A conformal image of the disc, of degree 6

The region is the image of |z| < 1 under f = z + 3z²/8 + z³/12 + z⁴/16 + z⁵/20 + z⁶/24. Bound the lowest eigenvalue λ of the continuum −∇² with a hard wall.

Bounds are rounded outwards (lower ones down, upper ones up). Gaps and percentages come from the printed bounds.

Here f′ = 1 + 3z/4 + z²/4 + z³/4 + z⁴/4 + z⁵/4. As (1 − z)f′ = 1 − z/4 − z²/2 − z⁶/4 has a positive real part, f is close-to-convex and so one-to-one (Kaplan). Pulled back to the disc, with z = r exp(iθ), the problem is −∇²ψ = λ|f′|²ψ. The area is π(1 + 9/32 + 1/48 + 1/64 + 1/80 + 1/96) ≤ 1.34063π, so with j = 2.4048255…, Faber–Krahn gives λ ≥ j²/1.34063 ≥ 4.313. The trial state 1 − r² gives λ ≤ 1/(1/6 + 3/128 + 1/960 + 1/1920 + 1/3360 + 1/5376) ≤ 5.205. The torsion function solves −∇²w₁ = |f′|² term by term:

source | term of w₁ | ∫source×w₁/π
1 | (1 − r²)/4 | 407/2688
9r²/16 | 9(1 − r⁴)/256 | 0.029075
r⁴/16 | (1 − r⁶)/576 | 0.001639
r⁶/16 | (1 − r⁸)/1024 | 0.000993
r⁸/16 | (1 − r¹⁰)/1600 | 0.000667
r¹⁰/16 | (1 − r¹²)/2304 | 0.000479
3r/2 × cos θ | 3(r − r³)/16 × cos θ | 99/3584
3r³/8 × cos θ | (r − r⁵)/64 × cos θ | 0.003498
r⁵/8 × cos θ | (r − r⁷)/384 × cos θ | 0.000706
r⁷/8 × cos θ | (r − r⁹)/640 × cos θ | 0.000474
r⁹/8 × cos θ | (r − r¹¹)/960 × cos θ | 0.000340
r²/2 × cos 2θ | (r² − r⁴)/24 × cos 2θ | 0.001407
3r⁴/8 × cos 2θ | 3(r² − r⁶)/256 × cos 2θ | 0.000646
r⁶/8 × cos 2θ | (r² − r⁸)/480 × cos 2θ | 0.000146
r⁸/8 × cos 2θ | (r² − r¹⁰)/768 × cos 2θ | 0.000105
r³/2 × cos 3θ | (r³ − r⁵)/32 × cos 3θ | 0.000632
3r⁵/8 × cos 3θ | 3(r³ − r⁷)/320 × cos 3θ | 0.000320
r⁷/8 × cos 3θ | (r³ − r⁹)/576 × cos 3θ | 0.000077
r⁴/2 × cos 4θ | (r⁴ − r⁶)/40 × cos 4θ | 0.000320
3r⁶/8 × cos 4θ | (r⁴ − r⁸)/128 × cos 4θ | 0.000173
r⁵/2 × cos 5θ | (r⁵ − r⁷)/48 × cos 5θ | 1/8064

The last column adds up to m₁ ≤ 0.22086. The disc with the same torsional rigidity πm₁ has a lower level (Kohler-Jobin), so λ ≥ j²/√(8m₁) ≥ 4.3507. Iterate −∇²wₙ₊₁ = |f′|²wₙ exactly, with mₙ = ∫|f′|²wₙ/π and m₀ = area/π. Then wₙ has the energy m₂ₙ₋₁/m₂ₙ, an upper bound, and the variance m₂ₙ₋₂/m₂ₙ − (m₂ₙ₋₁/m₂ₙ)². From below, Payne–Rayner's (∫ψ)² ≥ (4π/λ)∫ψ² gives λ²ⁿ⁺¹ ≥ 4/m₂ₙ, and Temple can use λ₂ ≥ 8.62, twice Faber–Krahn's bound (Krahn–Szegő).

n | m₂ₙ₋₁ | m₂ₙ | variance | Payne–Rayner | Temple | upper | Temple's gap/upper | time so far
1 | 0.22085753 | 0.048658107 | 6.9497 | 4.3481 | 2.836 | 4.539 | 38% | 3 ms
2 | 0.011063956 | 0.0025287622 | 0.099 | 4.3634 | 4.351 | 4.3753 | 0.56% | 20 ms
3 | 0.00057851460 | 0.00013237262 | 0.0034 | 4.3655 | 4.36954 | 4.37035 | 0.019% | 70 ms

The best mixtures of the first two, three and four iterates put λ in [4.359, 4.371], [4.370135, 4.370165] and [4.370163, 4.370164]. Against the last upper bound, Faber–Krahn is 1.3% too low, and Kohler-Jobin 0.45%.